The four lowest ⁴S levels of Si¹¹⁺, by Lehmann's method

Si¹¹⁺ has three electrons around a clamped point nucleus of charge Z = 14. In the continuum, H = Σᵢ(pᵢ²/2 − 14/rᵢ) + Σᵢ<ⱼ 1/rᵢⱼ hartree. The sector ⁴S has spin 3/2, L = 0 and even parity, with multiplets at E₁ ≤ E₂ ≤ …. Enclose E₁, E₂, E₃ and E₄.

Bounds and ranges are rounded outwards (lower ends down, upper ends up), with c and η rounded up. Gaps and the last table's ranges come from the printed numbers.

For a large nuclear charge Z, first-order perturbation theory gives:
order as Z → ∞ | configuration | energy | at Z = 14
1 | 93.8% 1s2s3s and 6.2% 1s2p3p | −(49/72)Z² + 0.3539Z | −128.43
2 | 93.8% 1s2p3p and 6.2% 1s2s3s | −(49/72)Z² + 0.4242Z | −127.45
3 | 97.4% 1s2s4s and 2.6% 1s2p4p | −(21/32)Z² + 0.2909Z | −124.55
4 | 97.4% 1s2p4p and 2.6% 1s2s4s | −(21/32)Z² + 0.3414Z | −123.85
5 | 99.0% 1s2s5s and 1.0% 1s2p5p | −(129/200)Z² + 0.2571Z | −122.82

Lehmann's method needs a proved count of the ⁴S levels below some ρ. Bazley's inequality 1/r₁₂ ≥ P(P r₁₂ P)⁻¹P gives solvable Hamiltonians below H, where P projects on pairs from a set of hydrogenic and compact Slater-type orbitals. All omitted orbitals of each l are lowered to the first of them (marked ≥) and feel no repulsion, so the lowest state that uses one is infinitely degenerate, and caps every bound.
orbitals | states | cap (core + omitted orbitals) | E₁ ≥ | E₂ ≥ | E₃ ≥ | E₄ ≥ | E₅ ≥
no repulsion | – | – | −133.389 | −133.389 | −128.625 | −128.625 | −126.42
1s–5s, 2p–5p | 40 | ³S + ≥6s at −122.871 | −128.958 | −128.227 | −125.008 | −124.483 | −123.244
1s–6s, 2p–6p + 5 compact | 245 | ³S + ≥7s at −121.934 | −128.613 | −127.805 | −124.715 | −124.108 | −122.974
1s–7s, 2p–6p + 25 compact | 2131 | ³S + ≥8s at −121.452 | −128.581 | −127.695 | −124.674 | −124.038 | −122.924
1s–11s, 2p–6p + 25 compact | 2879 | ³P° + ≥7p at −121.420 | −128.581 | −127.695 | −124.674 | −124.038 | −122.923

From above, 600 Gaussians exp(−Σ aᵢⱼ rᵢ·rⱼ), projected on ⁴S, give E₁ ≤ −128.576095, E₂ ≤ −127.68418, E₃ ≤ −124.67019 and E₄ ≤ −124.0229. E₁ and E₂ are at least 0.88 apart; E₂ and E₃ are at least 3.0 apart; E₃ and E₄ are at least 0.63 apart; E₄ and E₅ are at least 1.0 apart. So exactly four levels lie below ρ = −122.923.

If (H − x)(H − ρ)/(H + c) is negative on a j-dimensional trial space, with H + c > 0, at least j levels lie between x and ρ. For normalized Ritz vectors ψᵢ with values Uᵢ, the inverse is needed only on Rᵢ = (H − Uᵢ)ψᵢ, and only from above (Goerisch). Split H into kinetic and potential energy, T + V. In this sector H ≥ −128.581, so a dilation gives 0.83T + V ≥ −128.581/0.83. Hence H + c ≥ 0.17(T + 40) for c = 161.8 ≥ 0.17 × 40 + 128.581/0.83. Heat kernels then give a matrix η ≥ ⟨Rᵢ,(T + 40)⁻¹Rⱼ⟩. As (ρ + c)/0.17 ≤ 229, level i loses about 229ηᵢᵢ/(ρ − Uᵢ) while that is well below the spacings. Otherwise a higher vector's loss can drag down the levels beneath it. The proved bounds solve the whole 4×4 problem, in ball arithmetic.
25 Gaussians (3.2 s): U = −128.364, −127.263, −124.423, −122.685. The last isn't below ρ, so this count gives no lower bound.
80 Gaussians (8.9 s):
  U₁ = −128.566, ‖R₁‖² = 1280, η₁₁ = 0.00842, proved E₁ ≥ −129.063
  U₂ = −127.658, ‖R₂‖² = 1770, η₂₂ = 0.0186, proved E₂ ≥ −128.73
  U₃ = −124.656, ‖R₃‖² = 1520, η₃₃ = 0.0117, proved E₃ ≥ −127.60
  U₄ = −123.995, ‖R₄‖² = 1780, η₄₄ = 0.0207, proved E₄ ≥ −126.10
250 Gaussians (40 s):
  U₁ = −128.5757, ‖R₁‖² = 317, loss ≈ 229 × 3.32×10⁻⁴/5.65 = 0.013, proved E₁ ≥ −128.5893
  U₂ = −127.6833, ‖R₂‖² = 438, loss ≈ 229 × 8.55×10⁻⁴/4.76 = 0.041, proved E₂ ≥ −127.7245
  U₃ = −124.6697, ‖R₃‖² = 357, loss ≈ 229 × 4.40×10⁻⁴/1.75 = 0.058, proved E₃ ≥ −124.7286
  U₄ = −124.021, ‖R₄‖² = 458, loss ≈ 229 × 0.00125/1.10 = 0.26, proved E₄ ≥ −124.279
600 Gaussians (230 s):
  U₁ = −128.576095, ‖R₁‖² = 115, loss ≈ 229 × 2.13×10⁻⁵/5.65 = 8.6×10⁻⁴, proved E₁ ≥ −128.576956
  U₂ = −127.68418, ‖R₂‖² = 115, loss ≈ 229 × 6.09×10⁻⁵/4.76 = 0.0029, proved E₂ ≥ −127.68711
  U₃ = −124.67019, ‖R₃‖² = 124, loss ≈ 229 × 3.60×10⁻⁵/1.75 = 0.0047, proved E₃ ≥ −124.67491
  U₄ = −124.0229, ‖R₄‖² = 126, loss ≈ 229 × 9.45×10⁻⁵/1.10 = 0.020, proved E₄ ≥ −124.0426

Lower bounds with 600 Gaussians, and gaps relative to binding energies of about 8.66, 7.77, 4.75 and 4.11:
method | E₁ | E₂ | E₃ | E₄
comparison Hamiltonian | −128.581 (0.057%) | −127.695 (0.14%) | −124.674 (0.080%) | −124.038 (0.37%)
Lehmann without the weight 1/(H + c) | −240 (1300%) | −195.9 (878%) | −151.8 (571%) | −148.9 (605%)
one vector, ρ = the next comparison level | −128.58071 (0.053%) | −127.68859 (0.057%) | −124.6829 (0.27%) | −124.0426 (0.48%)
one vector, ρ = the bound just proved for the level above | −128.58068 (0.053%) | −127.68860 (0.057%) | −124.6829 (0.27%) | −124.0426 (0.48%)
all four vectors together | −128.576956 (0.0099%) | −127.68711 (0.038%) | −124.67491 (0.099%) | −124.0426 (0.48%)
For E₁, moving ρ from −127.695 to −122.923 by including the higher vectors narrows the gap by a factor of 5.4.

The ⁴S continuum starts at the lowest ³S level of Si¹²⁺, which a separate calculation puts in [−119.91680, −119.91677]. The best enclosures follow, with each binding energy also written as 72/ν². The last two columns are the trial states', and uncertified.
i | Eᵢ | Eᵢ − E₁ | binding | ν | ⟨Σrᵢ⟩ | repulsion
1 | [−128.576956, −128.576095] | 0 | [8.65929, 8.66019] | [2.88338, 2.88354] | 1.59 | 4.669
2 | [−127.68711, −127.68418] | [0.8889, 0.8928] | [7.7673, 7.7704] | [3.04399, 3.04461] | 1.50 | 5.467
3 | [−124.674, −124.67019] | [3.9020, 3.9068] | [4.7533, 4.7573] | [3.8903, 3.8920] | 2.45 | 3.836
4 | [−124.038, −124.0229] | [4.538, 4.555] | [4.106, 4.122] | [4.1793, 4.1876] | 2.36 | 4.421